Raising a lower bound with dressed operators: 7 electrons in 7 orbitals of the radical F[C](F)Cl with its C–Cl bond stretched to 2.40 Å

The radical CClF₂ (SMILES F[C](F)Cl, with its heavy atoms numbered from the left), with its C–Cl bond stretched from 1.70 to 2.40 Å. Bond lengths in Å: F1–C 1.33. We keep 7 electrons in 7 localized ROHF/6-31G orbitals of the doublet, and freeze the other 34. Filled in the mean field: 1 = σ(F1–C), 2 = p(Cl), 3 = pz(Cl). Half filled: 4 = σ*(C–Cl). Empty: 5 = σ*(F1–C), 6 = outer p(Cl), 7 = outer p′(Cl). Outer orbitals lie beyond the valence shells.

Let a_p and b_p remove an up and a down electron from orbital p, and E_pq = a_p†a_q + b_p†b_q. Then H = Σ h_pq E_pq + ½ Σ (pq|rs) (E_pq E_rs − δ_qr E_ps) is defined by these rounded integrals, with h_pq = h_qp and (pq|rs) = (qp|rs) = (rs|pq). Any others are set to zero. That can drop small repulsion integrals, apart from their mean field, which we add to h. With that and the rounding, this H is only a model of the active space. Energies are in millihartree.
h11 = −3157, h22 = −2701, h33 = −2701, h44 = −2650, h55 = −1847, h66 = −1561, h77 = −1563, h12 = 4, h13 = 2, h14 = −42, h15 = −62, h24 = −10, h25 = 5, h26 = −54, h27 = 392, h35 = −20, h36 = 393, h37 = 54, h45 = 23, h47 = −18, h56 = 26, h57 = 8
(11|11) = 917, (11|22) = 183, (11|33) = 180, (11|44) = 228, (11|55) = 708, (11|66) = 175, (11|77) = 174, (22|22) = 522, (22|33) = 467, (22|44) = 441, (22|55) = 195, (22|66) = 374, (22|77) = 409, (33|33) = 527, (33|44) = 442, (33|55) = 193, (33|66) = 411, (33|77) = 376, (44|44) = 477, (44|55) = 250, (44|66) = 356, (44|77) = 356, (55|55) = 650, (55|66) = 186, (55|77) = 185, (66|66) = 356, (66|77) = 321, (77|77) = 356
(14|14) = 6, (15|15) = 181, (23|23) = 29, (24|24) = 26, (26|26) = 10, (27|27) = 71, (34|34) = 26, (36|36) = 72, (37|37) = 10, (45|45) = 9, (46|46) = 8, (47|47) = 8, (67|67) = 18
(11|13) = −6, (11|14) = −43, (11|15) = 143, (11|24) = 6, (11|25) = 6, (11|27) = −6, (11|35) = −11, (11|36) = −5, (11|45) = −40, (11|56) = 26, (11|57) = −11, (22|14) = 17, (22|15) = −14, (22|25) = −6, (22|26) = 15, (22|27) = −109, (22|35) = 11, (22|36) = −96, (22|37) = −13, (22|45) = 10, (22|47) = 5, (22|56) = −10, (22|67) = −5, (33|14) = 17, (33|15) = −14, (33|25) = −5, (33|26) = 13, (33|27) = −96, (33|35) = 13, (33|36) = −111, (33|37) = −15, (33|45) = 10, (33|47) = 5, (33|56) = −11, (33|67) = 5, (44|14) = 16, (44|15) = −25, (44|26) = 12, (44|27) = −90, (44|35) = 8, (44|36) = −91, (44|37) = −12, (44|45) = 11, (44|56) = −6, (55|14) = −28, (55|15) = 25, (55|16) = −5, (55|24) = 6, (55|25) = 5, (55|27) = −8, (55|35) = −10, (55|36) = −7, (55|45) = −18, (55|56) = 24, (55|57) = −10, (66|14) = 12, (66|15) = −12, (66|23) = −5, (66|26) = 9, (66|27) = −60, (66|35) = 8, (66|36) = −63, (66|37) = −8, (66|45) = 7, (66|56) = −8, (77|14) = 12, (77|15) = −13, (77|23) = 5, (77|26) = 8, (77|27) = −62, (77|35) = 7, (77|36) = −61, (77|37) = −9, (77|45) = 7, (77|56) = −7
(14|15) = −19, (14|27) = −5, (14|36) = −5, (15|16) = 9, (15|45) = −18, (23|26) = −7, (23|37) = −7, (23|67) = 17, (24|47) = −8, (26|27) = −8, (26|36) = −8, (26|37) = 8, (27|36) = 53, (27|37) = 8, (34|46) = −8, (35|36) = −5, (36|37) = 9

E₀ is the lowest energy of this finite-basis H for 7 electrons with total spin 1/2. ⟨H⟩ is linear in the moments γ_pq = ⟨E_pq⟩ and Γ(pq|rs) = ⟨E_pq E_rs⟩ − δ_qr γ_ps, the spin-free one- and two-electron reduced density matrices (RDMs). As H is real, we can take the state to be real, with γ_pq = γ_qp and Γ(pq|rs) = Γ(rs|pq) = Γ(qp|sr). Minimizing ⟨H⟩ over all values of the moments that meet a chosen set of necessary conditions is a semidefinite program, and gives a lower bound (the variational 2-RDM method, or bootstrap).

Our operators are the excitations E_pq, the triplet excitations M_pq = √6 b_p†a_q, the singlet pairs S_pq = b_q a_p + b_p a_q, the triplet pairs T_pq = √6 a_q a_p, the hole pairs S† and T†, and c_p = √2 a_p and c†. The square roots only clear fractions. Averaging a state over all directions of its spin leaves γ and Γ unchanged, so we always do so, for trial states too. Then γ and Γ determine the averages of our operators' products. Normal ordering gives
⟨E_pq†E_rs⟩ = δ_pr γ_qs + Γ(qp|rs)
⟨M_pq†M_rs⟩ = 3δ_pr γ_qs − Γ(qp|rs) − 2Γ(qs|rp)
⟨S_pq†S_rs⟩ = Γ(pr|qs) + Γ(ps|qr)
For holes, add 2δ_pq w_rs + 2δ_rs w_pq − δ_ps w_rq − δ_rq w_ps to each Γ(pq|rs), where w = δ − γ.

The N-representability conditions that we impose are:
- Sum rules, two for the number of electrons and one for the total spin: Σ γ_pp = 7, Σ_r Γ(pq|rr) = 6γ_pq and Σ Γ(pq|qp) = −12.
- Box bounds: 0 ≤ γ_pp ≤ 2, 0 ≤ Γ(pp|qq) ≤ 4, and any other γ is within ±1 and Γ within ±2.
- ⟨A†A⟩ ≥ 0 for each single operator A above.
- The square O†O has ⟨O†O⟩ ≥ 0 for every real combination O of the operators in a chosen basis, so that their moment matrix ⟨A†B⟩ is positive semidefinite. It has a block for each type of operator, and the constant 1 counts as type E. Complete blocks give the P (S, T), Q (S†, T†) and G (E, M) conditions.

This H is small enough to diagonalize, so we do that first. To make a trial state, we take the main kets of the exact lowest state, and optimize and round their amplitudes. This trial state, which we don't normalize, gives an upper bound. In its kets, pq creates the singlet pair a_p†b_q† + a_q†b_p†, pp creates a_p†b_p†, and a lone p creates a_p†.
ψ = 500|11 22 33 4⟩ − 36|22 33 55 4⟩ − 21|11 22 66 4⟩ − 21|11 33 77 4⟩ + 14|11 33 44 2⟩ − 12|11 27 36 4⟩ − 5|11 22 46 3⟩ − 5|11 33 47 2⟩ − 5|22 33 44 5⟩ − 5|22 33 55 1⟩ − 3|11 22 67 4⟩ − 3|11 22 77 4⟩ + 3|11 23 67 4⟩ − 3|11 33 66 4⟩ − 3|15 22 33 4⟩ + 2|11 22 56 4⟩ − 2|11 23 66 4⟩ + 2|11 23 77 4⟩ + 2|11 33 67 4⟩ + 2|11 66 77 4⟩ + 2|22 55 66 4⟩ + 2|33 55 77 4⟩ − |22 33 56 4⟩ + |27 36 55 4⟩
Its energy is U ≈ −12401.755, and its correlation energy, counted from its first ket, is 26. The orbitals hold 1.99, 1.99, 1.99, 1.00, 0.01, 0.01 and 0.01 electrons. By the gap we mean U minus the lower bound, and by a gain or loss a rise or fall of the lower bound. We also solve with complete blocks beforehand, and use that bound and E₀ to judge our progress and decide when to stop.

We start with the operators that act only within orbitals {1, 3, 5, 6}, {2, 7} or {4}:
Complete blocks: c, c†
Block E: 1, E11, E13, E15, E16, E22, E27, E31, E33, E35, E36, E44, E51, E53, E55, E56, E61, E63, E65, E66, E72, E77
Block M: M11, M13, M15, M16, M22, M27, M31, M33, M35, M36, M44, M51, M53, M55, M56, M61, M63, M65, M66, M72, M77
Block S: S11, S13, S15, S16, S22, S27, S33, S35, S36, S44, S55, S56, S66, S77
Block S†: S11†, S13†, S15†, S16†, S22†, S27†, S33†, S35†, S36†, S44†, S55†, S56†, S66†, S77†
Block T: T13, T15, T16, T27, T35, T36, T56
Block T†: T13†, T15†, T16†, T27†, T35†, T36†, T56†
The bound is then −14438.

The solver's cost grows with the size of the moment matrix, so here we add dressed operators: fixed combinations of up to 5 terms, each of which takes only one row. To find candidates, we take the matrix that each block would have if it were complete, as 1 − θ times its value at the minimizer plus θ times its value in ψ. We search it for small submatrices with a negative eigenvalue, and round the lowest eigenvectors of the most promising. There are three ways to use each: imposing only its own square, adding it to the basis as one operator, so that it can mix with the others in its block, and adding each of its terms separately. Each way includes the one before. At each step we try each candidate as one operator, and keep the one that gains most. Afterwards we compare the three ways for the winner and a random sample of the others. Choices are made before rounding, and ties or very near ties are broken arbitrarily. Gains, losses and computed bounds follow from the rounded gaps, so a very small gain or loss shows as zero. Moments, matrix entries, weights and other diagnostics are each rounded from unrounded values, so they can disagree in the last digits, or show as zero when small. Numbers are computed in floating point unless they are called proved. Proved bounds are rounded outwards, and the windows between them come from the printed numbers, as do percentages. By the minimizer we mean the optimal moments, taken near their analytic centre if they aren't unique.

The dual solution is a certificate: it writes ⟨H⟩ as the bound plus nonnegative terms, such as weighted squares. A term's slack is its value in ψ, so the slacks add up to the gap and show where the bound, or ψ, falls short. In a tight certificate, an operator's square can therefore have a large weight only if the operator nearly annihilates ψ. A certificate's split into squares isn't unique, so squares that we quote in different places can come from different splits.

Step 1. The gap is 2036. We try 22 candidates, and show 6.
Terms with most slack, taking at most one from each block: 110(2 − Γ(11|14)) has 220; 94(2 − Γ(11|45)) has 188; 80(2 − Γ(14|55)) has 160.
The off-diagonal moments that lower the minimizer's energy most, relative to ψ, are Γ(11|14) = 2 (0.00 in ψ; coefficient −86 in ⟨H⟩, counting every term with this moment), Γ(11|45) = 2 (0.00 in ψ; coefficient −80 in ⟨H⟩) and Γ(14|55) = 2 (0.00 in ψ; coefficient −56 in ⟨H⟩).
The minimizer has Γ(11|14) = 2 (0.00 in ψ; coefficient −86 in ⟨H⟩) and Γ(11|45) = 2 (0.00 in ψ; coefficient −80 in ⟨H⟩). For A = M14, B = M11 and C = M15,
⟨A†A⟩ = 3γ44 − 2Γ(11|44) − Γ(14|41) = 0.02
⟨A†B⟩ = 3γ14 − 3Γ(11|14) = −6.51, ⟨B†B⟩ = 3γ11 − 3Γ(11|11) = 0.00
⟨A†C⟩ = 3γ45 − 2Γ(11|45) − Γ(14|51) = −6.54, ⟨B†C⟩ = 3γ15 − 3Γ(11|15) = 0.01, ⟨C†C⟩ = 3γ55 − 2Γ(11|55) − Γ(15|51) = 0.09
So O = A + 0.7B + 0.7C has ⟨O†O⟩ = −18, against less than 0.1 in ψ.
θ | O | ⟨O†O⟩ | in ψ | gain from its square | as one operator | as separate terms
0 | M14 + 0.9 M45 + 0.8 M11 + 0.8 M15 + 0.8 M55 | −56 | 0.1 | 536 | 806 | 1010
0 | M14 + 0.7 M11 + 0.7 M15 | −18 | <0.1 | 473 | 675 | 675
0 | S45 + 0.9 S14 − 0.8 S15 + 0.8 S44 − 0.8 S55 | −35 | 0.8 | 195 | 593 | 678
0 | S14† − 0.9 S11† + 0.9 S45† − 0.8 S15† − 0.6 S55† | −35 | 1.9 | 553 | 621 | 765
0 | S14† − 0.7 S11† − 0.7 S15† | −12 | <0.1 | 387 | 472 | 472
0 | T15 − T17 | −4.0 | 0.02 | 0 | 0 | 0
We keep M14 + 0.9 M45 + 0.8 M11 + 0.8 M15 + 0.8 M55. Since M15 puts an electron into the nearly full σ(F1–C), it nearly annihilates ψ, and its square averages to only 0.032 there.

Step 2. The gap is 1230. We try 19 candidates, and show 5.
Slack in each block or other part of the certificate, leaving out any that rounds to zero: box bounds 1194, single operators 1, E 1, M 12, S 1, S† 2, c 9, c† 10.
The minimizer has Γ(27|73) = −2 (0.00 in ψ; coefficient 16 in ⟨H⟩) and Γ(26|72) = 2 (0.00 in ψ; coefficient −16 in ⟨H⟩). For A = S26†, B = S27†, C = S36† and D = S37†,
⟨A†A⟩ = 2 − γ22 − γ66 + Γ(22|66) + Γ(26|62) = 0.07
⟨A†B⟩ = −γ67 + Γ(22|67) + Γ(26|72) = 4.00, ⟨B†B⟩ = 2 − γ22 − γ77 + Γ(22|77) + Γ(27|72) = 0.06
⟨A†C⟩ = −γ23 + Γ(23|66) + Γ(26|63) = 4.00, ⟨B†C⟩ = Γ(23|76) + Γ(26|73) = 0.00, ⟨C†C⟩ = 2 − γ33 − γ66 + Γ(33|66) + Γ(36|63) = 0.01
⟨A†D⟩ = Γ(23|67) + Γ(27|63) = −0.01, ⟨B†D⟩ = −γ23 + Γ(23|77) + Γ(27|73) = −4.00, ⟨C†D⟩ = −γ67 + Γ(33|67) + Γ(36|73) = −4.00, ⟨D†D⟩ = 2 − γ33 − γ77 + Γ(33|77) + Γ(37|73) = 0.01
So O = A − B − C − D has ⟨O†O⟩ = −32, against less than 0.1 in ψ.
θ | O | ⟨O†O⟩ | in ψ | gain from its square | as one operator | as separate terms
0 | E27 + E36 − 0.8 E14 − 0.8 E26 + 0.8 E37 | −19 | <0.1 | 92 | 505 | 825
0 | E14 + E15 | −4.3 | 0.01 | 124 | 310 | 310
0 | M25 + 0.7 M22 − 0.7 M55 | −17 | <0.1 | 40 | 62 | 62
0 | M22 + M25 | −12 | <0.1 | 24 | 62 | 62
0 | S26† − S27† − S36† − S37† | −32 | <0.1 | 159 | 159 | 214
We keep E27 + E36 − 0.8 E14 − 0.8 E26 + 0.8 E37. Since E37 takes an electron from the nearly empty outer p′(Cl), it nearly annihilates ψ, and its square averages to only 0.0009 there.

Step 3. The gap is 725. We try 20 candidates, and show 5.
Terms with most slack: 41(2 + Γ(14|51)) has 83; 23(2 + Γ(15|54)) has 46; 22(2 − Γ(11|57)) has 44.
The minimizer has Γ(14|51) = −2 (0.00 in ψ; coefficient −38 in ⟨H⟩), γ44 = 1.06, γ45 = −0.17, γ55 = 0.03, Γ(14|41) = −1.05 and Γ(15|51) = 0.00. For O = E14 + E15,
⟨O†O⟩ = [γ44 + Γ(14|41)] + [γ55 + Γ(15|51)] + 2[γ45 + Γ(14|51)] = 0.01 + 0.03 − 4.34 = −4.30, against 0.01 in ψ.
θ | O | ⟨O†O⟩ | in ψ | gain from its square | as one operator | as separate terms
0 | E14 + E15 | −4.3 | 0.01 | 90 | 288 | 288
0.7 | E55 + 0.8 E24 − 0.8 E75 | −6.9 | 0.03 | 28 | 99 | 136
0 | M25 − 0.9 M55 + 0.8 M22 − 0.7 M45 + 0.5 M52 | −42 | 1.5 | 39 | 46 | 244
0 | S55 + 0.6 S25 − 0.6 S57 − 0.5 S14 | −13 | 0.3 | 10 | 27 | 96
0 | S22† − 0.6 S25† + 0.6 S26† − 0.5 S67† | −13 | 0.5 | 23 | 24 | 97
We keep E14 + E15.

Step 4. The gap is 437. We try 19 candidates, and show 5.
Slack by part: box bounds 395, single operators 3, E 10, M 10, S 4, S† 5, c 6, c† 4.
Terms with most slack: 22(2 − Γ(11|57)) has 44; 20(2 − Γ(55|57)) has 40.
Off the diagonal, the energy is lowered most by Γ(22|26) = −2 (0.00 in ψ; coefficient 30 in ⟨H⟩), Γ(33|37) = 2 (0.00 in ψ; coefficient −30 in ⟨H⟩), Γ(11|45) = 0.75 (0.00 in ψ; coefficient −80 in ⟨H⟩) and Γ(11|57) = 2 (0.00 in ψ; coefficient −22 in ⟨H⟩).
The minimizer has Γ(37|77) = 1.99 (0.00 in ψ; coefficient −18 in ⟨H⟩), Γ(33|77) = 0.01, Γ(37|73) = 0.01 and Γ(77|77) = 0.01. For O = S37 − S77,
⟨O†O⟩ = [Γ(33|77) + Γ(37|73)] + 2Γ(77|77) − 4Γ(37|77) = 0.02 + 0.02 − 7.96 = −7.92, against 0.01 in ψ.
θ | O | ⟨O†O⟩ | in ψ | gain from its square | as one operator | as separate terms
0.7 | M22 + M25 | −13 | <0.1 | 25 | 45 | 45
0.7 | M25 − 0.9 M55 + 0.6 M22 − 0.6 M45 − 0.6 M75 | −34 | <0.1 | 35 | 38 | 113
0 | S37 + 0.6 S36 − 0.6 S77 − 0.4 S33 | −12 | 0.6 | 13 | 20 | 20
0 | S37 − S77 | −7.9 | 0.01 | 4 | 20 | 20
0 | T26† − T36† | −7.7 | 0.02 | 8 | 8 | 8
We keep M22 + M25.

Step 5. The gap is 392. We try 20 candidates, and show 5.
The minimizer has Γ(55|57) = 2 (0.00 in ψ; coefficient −20 in ⟨H⟩), Γ(55|55) = 0.05, Γ(55|77) = 0.03 and Γ(57|75) = −0.01. For O = S55 − S57,
⟨O†O⟩ = 2Γ(55|55) + [Γ(55|77) + Γ(57|75)] − 4Γ(55|57) = 0.10 + 0.02 − 8.00 = −7.88, against 0.02 in ψ.
θ | O | ⟨O†O⟩ | in ψ | gain from its square | as one operator | as separate terms
0 | E32 − 0.7 E66 + 0.7 E77 | −5.6 | 0.01 | 40 | 56 | 56
0.7 | E37 + 0.7 E66 − 0.7 E77 | −5.6 | 0.01 | 8 | 31 | 31
0 | S55 − S57 | −7.9 | 0.02 | 39 | 39 | 39
0 | S37† − 0.6 S33† + 0.6 S36† − 0.4 S77† | −12 | 0.6 | 17 | 19 | 19
0 | T26† − T36† | −7.7 | 0.02 | 7 | 7 | 7
We keep E32 − 0.7 E66 + 0.7 E77.

Step 6. The gap is 336. We try 20 candidates, and show 6.
The minimizer has Γ(55|57) = 2 (0.00 in ψ; coefficient −20 in ⟨H⟩), Γ(55|55) = 0.05, Γ(55|77) = 0.03 and Γ(57|75) = −0.02. For O = S55 − S57,
⟨O†O⟩ = 2Γ(55|55) + [Γ(55|77) + Γ(57|75)] − 4Γ(55|57) = 0.10 + 0.01 − 8.00 = −7.89, against 0.02 in ψ.
θ | O | ⟨O†O⟩ | in ψ | gain from its square | as one operator | as separate terms
0 | M37 + 0.8 M33 − 0.8 M36 + 0.8 M77 + 0.7 M73 | −46 | 3.0 | 15 | 29 | 40
0 | M37 + 0.7 M33 + 0.7 M77 | −17 | <0.1 | 8 | 40 | 40
0 | S37 − S77 | −7.9 | 0.01 | 4 | 19 | 19
0 | S55 − S57 | −7.9 | 0.02 | 39 | 39 | 39
0 | T12† + 0.8 T15† + 0.5 T14† | −8.5 | 0.01 | 28 | 29 | 45
0 | T12† + T15† | −7.6 | <0.01 | 27 | 27 | 27
We keep M37 + 0.7 M33 + 0.7 M77.

Step 7. The gap is 296.3. We try 19 candidates, and show 6.
Slack by part: box bounds 249, single operators 3, E 12, M 10, S 5, S† 5, c 6, c† 6.
Off the diagonal, the energy is lowered most by Γ(11|45) = 0.68 (0.00 in ψ; coefficient −80 in ⟨H⟩), Γ(11|57) = 2 (0.00 in ψ; coefficient −22 in ⟨H⟩) and Γ(55|57) = 2 (0.00 in ψ; coefficient −20 in ⟨H⟩).
The minimizer has Γ(55|57) = 2 (0.00 in ψ; coefficient −20 in ⟨H⟩), γ55 = 0.06, Γ(55|55) = 0.05, Γ(55|77) = 0.03 and Γ(57|75) = −0.02. For O = M55 + M75,
⟨O†O⟩ = [3γ55 − 3Γ(55|55)] + [3γ55 − 2Γ(55|77) − Γ(57|75)] − 6Γ(55|57) = 0.03 + 0.14 − 12.00 = −11.83, against less than 0.1 in ψ.
θ | O | ⟨O†O⟩ | in ψ | gain from its square | as one operator | as separate terms
0 | E55 + 0.7 E24 − 0.7 E57 − 0.7 E75 + 0.5 E11 | −11 | 1.0 | 53.8 | 125.9 | 136.8
0 | M55 + M75 | −12 | <0.1 | 39.5 | 39.7 | 39.7
0 | M26 − M66 | −12 | <0.1 | 4.0 | 32.3 | 32.3
0 | S26† + 0.6 S66† | −3.4 | 1.4 | 2.8 | 29.2 | 29.2
0.7 | T12† + 0.8 T15† + 0.5 T14† | −8.4 | 0.01 | 28.7 | 29.2 | 45.7
0 | T12† + T15† | −7.6 | <0.01 | 27.2 | 27.5 | 27.5
We keep E55 + 0.7 E24 − 0.7 E57 − 0.7 E75 + 0.5 E11. The sum E11 + E55 counts the electrons in σ(F1–C) and σ*(F1–C) together, and that number fluctuates much less than its parts: its variance is 0.00024 in ψ, against 0.021 for E11 alone.

Step 8. The gap is 170.4. We try 18 candidates, and show 5.
Terms with most slack: 12(2 + Γ(11|25)) has 24; 10(2 + Γ(22|47)) has 20.
Off the diagonal, the energy is lowered most by Γ(11|45) = 0.69 (0.00 in ψ; coefficient −80 in ⟨H⟩), Γ(22|45) = −2 (0.00 in ψ; coefficient 20 in ⟨H⟩), Γ(33|45) = −2 (0.00 in ψ; coefficient 20 in ⟨H⟩) and Γ(26|66) = −1.99 (0.00 in ψ; coefficient 18 in ⟨H⟩).
The minimizer has Γ(26|66) = −1.99 (0.00 in ψ; coefficient 18 in ⟨H⟩) and Γ(22|67) = 2 (0.00 in ψ; coefficient −10 in ⟨H⟩). For A = S26†, B = S27†, C = S36† and D = S66†,
⟨A†A⟩ = 2 − γ22 − γ66 + Γ(22|66) + Γ(26|62) = 0.06
⟨A†B⟩ = −γ67 + Γ(22|67) + Γ(26|72) = 1.99, ⟨B†B⟩ = 2 − γ22 − γ77 + Γ(22|77) + Γ(27|72) = 0.04
⟨A†C⟩ = −γ23 + Γ(23|66) + Γ(26|63) = 1.96, ⟨B†C⟩ = Γ(23|76) + Γ(26|73) = −0.01, ⟨C†C⟩ = 2 − γ33 − γ66 + Γ(33|66) + Γ(36|63) = 0.07
⟨A†D⟩ = −2γ26 + 2Γ(26|66) = −4.17, ⟨B†D⟩ = 2Γ(26|76) = 0.00, ⟨C†D⟩ = −2γ36 + 2Γ(36|66) = −0.02, ⟨D†D⟩ = 4 − 4γ66 + 2Γ(66|66) = 3.96
So O = A − 0.5B − 0.5C + 0.5D has ⟨O†O⟩ = −7.0, against 1.0 in ψ.
θ | O | ⟨O†O⟩ | in ψ | gain from its square | as one operator | as separate terms
0 | M26 − M66 | −12 | <0.1 | 3.9 | 32.1 | 32.1
0 | S26 + 0.8 S66 − 0.4 S27 − 0.4 S36 | −9.5 | 0.01 | 5.9 | 30.1 | 30.1
0 | S26† − 0.5 S27† − 0.5 S36† + 0.5 S66† | −7.0 | 1.0 | 7.0 | 30.3 | 30.3
0 | T36 + 0.6 T37 − 0.6 T67 + 0.4 T26 | −8.8 | <0.01 | 9.8 | 10.0 | 33.0
0 | T12† + 0.9 T15† + 0.4 T14† | −8.2 | <0.01 | 14.5 | 26.2 | 44.0
We keep M26 − M66.

Step 9. The gap is 138.3. We try 18 candidates, and show 6.
Slack by part: box bounds 96, single operators 3, E 9, M 14, S 3, S† 5, c 7, c† 1.
The minimizer has Γ(24|44) = 1.33 (−0.03 in ψ; coefficient 0 in ⟨H⟩). For A = S24† and B = S44†,
⟨A†A⟩ = 2 − γ22 − γ44 + Γ(22|44) + Γ(24|42) = 0
⟨A†B⟩ = −2γ24 + 2Γ(24|44) = 2.65, ⟨B†B⟩ = 4 − 4γ44 + 2Γ(44|44) = 0.05
So O = A − B has ⟨O†O⟩ = −5.3, against less than 0.01 in ψ.
θ | O | ⟨O†O⟩ | in ψ | gain from its square | as one operator | as separate terms
0 | S55 + S57 | −4.4 | 0.02 | 3.7 | 7.0 | 7.0
0 | S24† + 0.7 S27† − 0.6 S44† + 0.5 S25† | −8.8 | 0.01 | 0.0 | 4.2 | 24.3
0 | S24† − S44† | −5.3 | <0.01 | 0.0 | 3.5 | 3.5
0.7 | T25 + T47 − 0.8 T27 | −10 | <0.1 | 0.0 | 0.2 | 0.2
0 | T12† + T15† | −7.6 | <0.01 | 27.8 | 27.9 | 27.9
0.7 | T12† + 0.9 T15† + 0.4 T14† | −8.1 | <0.01 | 14.2 | 26.0 | 44.7
We keep T12† + T15†.

Step 10. The gap is 110.4. We try 19 candidates, and show 6.
Terms with most slack: 10(2 + Γ(22|47)) has 20; 10(2 + Γ(33|47)) has 20; 6.0(2 + Γ(22|45)) has 12.
Off the diagonal, the energy is lowered most by Γ(11|45) = 0.91 (0.00 in ψ; coefficient −80 in ⟨H⟩), Γ(22|45) = −2 (0.00 in ψ; coefficient 20 in ⟨H⟩), Γ(33|45) = −2 (0.00 in ψ; coefficient 20 in ⟨H⟩) and Γ(15|15) = −0.32 (−0.14 in ψ; coefficient 181 in ⟨H⟩).
The minimizer has Γ(45|55) = 0.67 (0.00 in ψ; coefficient −36 in ⟨H⟩), γ55 = 0.06, Γ(44|55) = 0.05, Γ(45|54) = −0.05 and Γ(55|55) = 0.05. For O = M45 + M55,
⟨O†O⟩ = [3γ55 − 2Γ(44|55) − Γ(45|54)] + [3γ55 − 3Γ(55|55)] − 6Γ(45|55) = 0.13 + 0.03 − 4.02 = −3.86, against 0.02 in ψ.
θ | O | ⟨O†O⟩ | in ψ | gain from its square | as one operator | as separate terms
0.7 | E24 + E55 + 0.8 E57 + 0.8 E75 + 0.6 E42 | −20 | 0.4 | 6.0 | 7.8 | 10.3
0 | M45 + M55 | −3.9 | 0.02 | 13.7 | 20.5 | 20.5
0.7 | S45 − S55 − 0.9 S57 + 0.6 S27 | −11 | <0.1 | 0.0 | 5.0 | 18.1
0 | S24† − S44† | −5.3 | <0.01 | 0.0 | 1.5 | 1.5
0 | T25† + 0.7 T24† + 0.4 T47† + 0.3 T45† | −7.3 | 0.84 | 0.1 | 0.1 | 19.7
0 | T24† + T25† | −6.1 | 0.03 | 5.2 | 14.7 | 18.4
We keep M45 + M55.

Step 11. The gap is 89.9. We try 21 candidates, and show 6.
Slack by part: box bounds 69, single operators 2, E 6, M 8, S 1, S† 1, c 3.
The minimizer has Γ(27|54) = 2 (0.00 in ψ; coefficient 0 in ⟨H⟩), Γ(45|66) = 2 (0.00 in ψ; coefficient 14 in ⟨H⟩), γ55 = 0.02, γ66 = 0.01, γ77 = 0.02, Γ(27|66) = 0.00, Γ(27|72) = 0.00, Γ(45|54) = −0.02 and Γ(66|66) = 0.01. For O = E45 − 0.7 E27 − 0.7 E66,
⟨O†O⟩ = [γ55 + Γ(45|54)] + 0.49[γ77 + Γ(27|72)] + 0.49[γ66 + Γ(66|66)] − 1.4Γ(27|54) − 1.4Γ(45|66) + 0.98Γ(27|66) = 0.00 + 0.01 + 0.01 − 2.80 − 2.80 + 0.00 = −5.58, against 0.01 in ψ.
θ | O | ⟨O†O⟩ | in ψ | gain from its square | as one operator | as separate terms
0 | E45 + 0.8 E54 − 0.8 E66 − 0.8 E77 + 0.4 E33 | −13 | 1.3 | 17.9 | 23.9 | 28.7
0 | E45 − 0.7 E27 − 0.7 E66 | −5.6 | 0.01 | 0.7 | 28.0 | 28.0
0.7 | E45 − 0.8 E25 − 0.8 E27 | −7.3 | 0.01 | 0.4 | 23.9 | 30.4
0 | M25 − M47 | −8.0 | 0.01 | 0.3 | 0.3 | 0.3
0 | S24† + S27† | −4.2 | 0.01 | 1.2 | 1.2 | 1.2
0 | T25 + 0.6 T45 + 0.6 T47 + 0.4 T24 | −8.7 | 0.52 | 0.5 | 0.5 | 10.5
We keep E45 − 0.7 E27 − 0.7 E66.

Step 12. The gap is 61.9. We try 21 candidates, and show 6.
Off the diagonal, the energy is lowered most by Γ(11|24) = −2 (−0.06 in ψ; coefficient 12 in ⟨H⟩), Γ(22|47) = −2 (0.00 in ψ; coefficient 10 in ⟨H⟩), Γ(33|47) = −2 (0.00 in ψ; coefficient 10 in ⟨H⟩) and Γ(24|55) = −1.01 (0.00 in ψ; coefficient 12 in ⟨H⟩).
The minimizer has Γ(33|47) = −2 (0.00 in ψ; coefficient 10 in ⟨H⟩), γ33 = 1.97, γ77 = 0.02, Γ(33|33) = 1.94 and Γ(47|74) = −0.02. For O = E47 + 0.4 E33,
⟨O†O⟩ = [γ77 + Γ(47|74)] + 0.16[γ33 + Γ(33|33)] + 0.8Γ(33|47) = 0.00 + 0.63 − 1.60 = −0.97, against 0.64 in ψ.
θ | O | ⟨O†O⟩ | in ψ | gain from its square | as one operator | as separate terms
0 | E24 + E57 | −4.0 | 0.01 | 1.4 | 5.3 | 5.5
0 | E47 + 0.4 E22 | −1.0 | 0.64 | 12.1 | 43.5 | 43.5
0 | E47 + 0.4 E33 | −1.0 | 0.64 | 12.1 | 43.5 | 43.5
0.7 | M24 − 0.7 M27 + 0.6 M55 − 0.5 M57 | −12 | <0.1 | 1.5 | 5.3 | 23.6
0.7 | S47 − 0.7 S44 − 0.7 S77 − 0.3 S27 | −5.8 | 0.01 | 0.0 | 0.0 | 0.0
0 | T25 + T45 | −6.0 | 0.05 | 2.0 | 2.0 | 2.1
We keep E47 + 0.4 E22.

Step 13. The gap is 18.37. We try 15 candidates, and show 5.
The minimizer has Γ(11|24) = −2 (−0.06 in ψ; coefficient 12 in ⟨H⟩). For A = S12† and B = S14†,
⟨A†A⟩ = 2 − γ11 − γ22 + Γ(11|22) + Γ(12|21) = 0.01
⟨A†B⟩ = −γ24 + Γ(11|24) + Γ(12|41) = −1.89, ⟨B†B⟩ = 2 − γ11 − γ44 + Γ(11|44) + Γ(14|41) = 0.02
So O = A + B has ⟨O†O⟩ = −3.8, against 0.01 in ψ.
θ | O | ⟨O†O⟩ | in ψ | gain from its square | as one operator | as separate terms
0 | E24 + 0.8 E57 + 0.5 E11 − 0.5 E44 | −6.7 | 0.23 | 1.11 | 5.31 | 5.78
0 | E24 + E57 | −4.0 | 0.01 | 1.50 | 5.30 | 5.78
0 | S12† + S14† | −3.8 | 0.01 | 0.00 | 0.00 | 0.85
0 | S24† − 0.9 S44† − 0.4 S22† | −4.1 | <0.01 | 0.00 | 0.04 | 0.04
0.7 | T45 + 0.8 T25 + 0.4 T27 | −5.8 | 0.04 | 1.19 | 2.00 | 2.12
We keep E24 + 0.8 E57 + 0.5 E11 − 0.5 E44. To see why E44 and E11 go together, note that E44|11 22 33 4⟩ = 0.5 E11|11 22 33 4⟩. So this ket of ψ is annihilated by E44 − 0.5 E11. Its square averages to 0.006 in ψ, against 1.0 for E44 alone.

If a square averages to −v at the minimizer, forcing it up to zero should raise the bound by about kv²/2, where k is its stiffness. A new operator often gains more than that, since it allows other squares too. One extra solve gives the stiffness of every square: 1/k = gᵀ(∇²Φ)⁻¹g, where g is the gradient of that average with respect to the independent moments, and Φ = −μ Σ log det is the interior-point solver's barrier, summed over the blocks and scalar inequalities, at the central path's point with μ = gap/200. These estimates can be a poor guide, so we leave them out at steps where box bounds account for much of the gap.

Step 14. The gap is 13.06. We try 22 candidates, and show 6.
Off the diagonal, the energy is lowered most by γ26 = 0.032 (0.000 in ψ; coefficient −108 in ⟨H⟩), Γ(15|15) = −0.161 (−0.143 in ψ; coefficient 181 in ⟨H⟩) and γ45 = −0.07 (0.00 in ψ; coefficient 46 in ⟨H⟩).
The minimizer has Γ(11|24) = −0.23 (−0.06 in ψ; coefficient 12 in ⟨H⟩), Γ(12|41) = 0 (0.028 in ψ; coefficient 0 in ⟨H⟩), γ11 = 1.99, γ44 = 1.02, Γ(11|11) = 1.99, Γ(22|44) = 2.01 and Γ(24|42) = −1.01. For O = M11 − 0.9 M24,
⟨O†O⟩ = [3γ11 − 3Γ(11|11)] + 0.81[3γ44 − 2Γ(22|44) − Γ(24|42)] + 1.8[Γ(11|24) + 2Γ(12|41)] = 0.00 + 0.04 − 0.41 = −0.37, against 0.011 in ψ.
θ | O | ⟨O†O⟩ | in ψ | k | kv²/2 | gain from its square | as one operator | as separate terms
0 | M11 − 0.9 M24 | −0.37 | 0.011 | 0.0025 | <0.01 | 0.00 | 0.01 | 0.01
0.7 | S34† + 0.8 S23† + 0.5 S37† + 0.3 S44† | −0.31 | 0.007 | 0.0054 | <0.01 | 0.00 | 0.00 | 0.54
0 | T27 − 0.9 T57 | −0.27 | 0.001 | 0.50 | 0.02 | 0.02 | 0.02 | 0.02
0 | T26 + T37 | −0.075 | 0.0025 | 690 | 1.9 | 3.06 | 3.09 | 3.64
0 | T23† + T24† + 0.5 T34† | −0.63 | 0.017 | 0.0035 | <0.01 | 0.00 | 0.00 | 0.07
0 | T23† + T24† | −0.48 | 0.014 | 0.0044 | <0.01 | 0.00 | 0.00 | 0.06
We keep T26 + T37.

With 14 dressed operators, the bound is −12411.73 and the gap is 9.97. We stop here to keep the program small. The operators' squares alone would leave a gap of 1178, and their separate terms (17 new operators) would leave 8.78.
For comparison, a greedy search with up to 14 plain operators picks these, with the gap after each: M14 → 1361; M45 → 1026; E37 → 766; E26 → 512; E14 → 390; E25 → 301; E57 → 217.1; E24 → 154.2; E47 → 110.3; T26 → 70.0; T37 → 27.33; E45 → 9.99; E41 → 8.08; M54 → 6.95.

Completing every block, which gives all of P, Q and G, would leave a gap of 1.486. Adding the T1 and T2 conditions as well, ⟨O†O + OO†⟩ ≥ 0 for every cubic O, would leave 0.323.

The sum-of-squares certificate for the conditions that we chose, rounded to rational numbers and verified in exact arithmetic, proves E₀ ≥ −12411.73. These are some of its main squares:
weight | operator | slack
317 | E11 + 0.87 E55 + 0.33 E27 − 1.53 + … | 0.7
232 | E15 + 0.82 E11 + 0.71 E55 − 1.75 + … | 0.5
150 | M15 + 0.36 M11 − 0.29 M14 − 0.27 M45 + … | 0.8
140 | E27 + 0.67 E36 + 0.48 E26 + 0.66 + … | 0.1
73 | E15 + 0.77 E27 + 0.71 E36 − 0.57 E26 + … | 0.3
33 | E36 − 0.8 E14 − 0.8 E26 + 0.8 E37 + … | 1.6
The sum E11 + E55 counts the electrons in σ(F1–C) and σ*(F1–C) together, and that number fluctuates much less than its parts: its variance is 0.00024 in ψ, against 0.021 for E55 alone.

With the trial state, we have proved −12411.73 ≤ E₀ ≤ −12401.75, a window of 9.98, or 38% of ψ's correlation energy. Our earlier diagonalization gave E₀ ≈ −12401.97, so the lower bound is off by 9.76 and the upper by 0.22.